Cutting a C₂₃H₁₇ cation with four hexagons into fragments: lower bounds in the Hubbard model

The neutral parent is C₂₃H₁₇, with the SMILES [CH2]C(=Cc1ccc2c(ccc3ccccc32)c1)c1ccccc1. Its 23 carbons, numbered in that order, have one π orbital each, and the 26 bonds are 1–2–…–16, 18–19–20–21–22–23, 2–18, 4–17, 7–16, 8–17, 11–16 and 18–23. The Hamiltonian is H = −t Σ hᵢⱼ + U Σ nᵢ↑nᵢ↓, where hᵢⱼ = Σσ (c†ᵢσ cⱼσ + h.c.) hops along a bond. Here t = 1 and U = 6, so energies are in units of t.

We bound E₀, the lowest energy of this finite lattice model with 22 π electrons, using interacting pieces of at most six atoms.

Bounds are rounded outwards (lower ones down, upper ones up, after a tiny safety margin that can shift even round values). Gaps and percentages come from the printed numbers.

From above, the best determinant found, with Sᶻ = 1, gives −9.314 and a matrix-product state of bond dimension 300 gives E₀ ≤ −12.315, with a hopping energy of −20.7. For a lower bound, put xᵢ = nᵢ − 1 and qᵢ = xᵢ²/2. Since Σxᵢ = −1, the on-site terms equal 6Σqᵢ − 3, and any multiple μ(Σxᵢ + 1) can be subtracted. If H is cut into pieces, E₀ is at least the sum of their lowest eigenvalues, each taken over all electron numbers N and spins S (Anderson's bound).

Start with the bonds. Each term is shared equally among those of the 26 pieces that contain it. Here μ = −3. Like pieces share a row.

piece | how many | N, S | energy ≥
−h₁₂ + 6q₁ + 2q₂ + 3x₁ + x₂ | 1 | 1, 1/2 | −1.0001
−h₂₃ + 2q₂ + 3q₃ + x₂ + (3/2)x₃ | 12 | 2, 0 | −1.1249
−h₂,₁₈ + 2(q₂ + q₁₈) + x₂ + x₁₈ | 4 | 2, 0 | −1.2361
−h₅₆ + 3(q₅ + q₆) + (3/2)(x₅ + x₆) | 9 | 1, 1/2 or 2, 0 | −1.0001

So E₀ ≥ −1.0001 − 12×1.1249 − 4×1.2361 − 9×1.0001 = −28.4442. The pieces' ground states disagree: ⟨q₂⟩ is 0.122 in {2, 3} but 0.250 in {1, 2} (the symmetry-averaged trial state has 0.094). Moving a little of a term to the piece where it contributes the higher energy raises the sum.

The next table tunes the shares, then adds a free-electron piece that spans the whole graph (its minimum is −Σ|one-electron levels|), and then lets overlapping pieces trade terms Sᵢ·Sⱼ, xᵢxⱼ and longer hops that cancel in the sum. Each entry has its own tuned μ. A piece that lies inside a larger one is dropped. A linking piece is a bond that those rings miss, with its neighbours if that makes at most six.

pieces | how many | atoms in each | equal | tuned | free piece | trades | gap/hopping energy | seconds
bonds | 26 | 2 | −28.45 | −28.30 | −24.14 | −24.14 | 57% | 2.1
stars (an atom and its neighbours) | 22 | 3–4 | −17.49 | −15.70 | −15.70 | −15.59 | 16% | 4.2
connected triples | 36 | 3 | −19.24 | −17.82 | −17.81 | −17.71 | 26% | 5.9
hexagons with linking pieces | 7 | 5–6 | −15.40 | −14.63 | −14.63 | −14.54 | 11% | 18
connected sets of four | 56 | 4 | −18.69 | −15.12 | −15.12 | −14.83 | 12% | 89
bonds with all their neighbours | 25 | 4–6 | −16.91 | −14.56 | −14.56 | −14.29 | 9.5% | 53

For the bonds with all their neighbours, the three steps remove 51%, 0% and 6% of the equal shares' gap.

Here is a whole certificate on the hexagons with linking pieces, with the shares from the column “tuned” rounded. Here μ = −1.8, which leaves a constant of −1.2. A piece's slack is its mean in the trial state less its bound.

piece | copies | N, S | energy ≥ | slack
−0.4(h₁₂ + h₂₃) − 0.3h₂,₁₈ − 0.2h₃₄ + 2.4q₁ + 2.1q₂ + 1.7q₃ + 0.4q₄ + 0.5q₁₈ + 0.7x₁ + 0.6x₂ + 0.5x₃ + 0.2x₄ + 0.1x₁₈ | 1 | 4, 1 | −0.681 | 0.122
−0.6h₁₂ − 0.4h₂₃ − 0.7h₂,₁₈ − 0.3(h₁₈,₁₉ + h₁₈,₂₃) + 3.6q₁ + 3.5q₂ + 0.9q₃ + 2.9q₁₈ + 0.6(q₁₉ + q₂₃) + 1.1(x₁ + x₂) + 0.3x₃ + 0.6x₁₈ + 0.2(x₁₉ + x₂₃) | 1 | 5, 1/2 | −1.101 | 0.187
−0.2h₂₃ − 0.8h₃₄ − 0.5h₄₅ − 0.4h₄,₁₇ + 0.4q₂ + 3.4q₃ + 3.8q₄ + 1.2q₅ + 0.5q₁₇ + 0.1x₂ + x₃ + 0.9x₄ + 0.4x₅ + 0.2x₁₇ | 1 | 4, 0 | −1.003 | 0.224
−0.5(h₄₅ + h₇₈) − 0.6h₄,₁₇ − (h₅₆ + h₆₇ + h₈,₁₇) + 1.8q₄ + 4.8q₅ + 6q₆ + 2.8q₇ + 3.4q₈ + 5.5q₁₇ + 0.7(x₄ + x₇) + 1.4x₅ + 1.8x₆ + 0.6x₈ + 1.6x₁₇ | 1 | 5, 1/2 | −2.458 | 0.473
−0.5h₇₈ − (h₇,₁₆ + h₈₉ + h₉,₁₀ + h₁₀,₁₁) − 0.6h₁₁,₁₆ + 3.2q₇ + 2.6q₈ + 6(q₉ + q₁₀) + 3.1q₁₁ + 3.7q₁₆ + 1.1x₇ + 1.2x₈ + 1.8(x₉ + x₁₀) + x₁₁ + 0.8x₁₆ | 1 | 5, 1/2 | −2.992 | 0.905
−(h₁₁,₁₂ + h₁₂,₁₃ + h₁₃,₁₄ + h₁₄,₁₅ + h₁₅,₁₆) − 0.4h₁₁,₁₆ + 2.9q₁₁ + 6(q₁₂ + q₁₃ + q₁₄ + q₁₅) + 2.3q₁₆ + 0.8x₁₁ + 1.8(x₁₂ + x₁₃ + x₁₄ + x₁₅) + x₁₆ | 1 | 5, 1/2 | −2.820 | 0.412
−0.7(h₁₈,₁₉ + h₁₈,₂₃) − (h₁₉,₂₀ + h₂₀,₂₁ + h₂₁,₂₂ + h₂₂,₂₃) + 2.6q₁₈ + 5.4(q₁₉ + q₂₃) + 6(q₂₀ + q₂₁ + q₂₂) + 1.1x₁₈ + 1.6(x₁₉ + x₂₃) + 1.8(x₂₀ + x₂₁ + x₂₂) | 1 | 5, 1/2 | −2.549 | 0.165

So E₀ ≥ −1.2 − 0.681 − 1.101 − 1.003 − 2.458 − 2.992 − 2.820 − 2.549 = −14.804. The slacks add up to 2.488, which is this certificate's gap up to rounding, and 36% of that lies in the piece on {7, 8, 9, 10, 11, 16}. The best entry in the table of all the cuts gives −14.29 ≤ E₀ ≤ −12.315.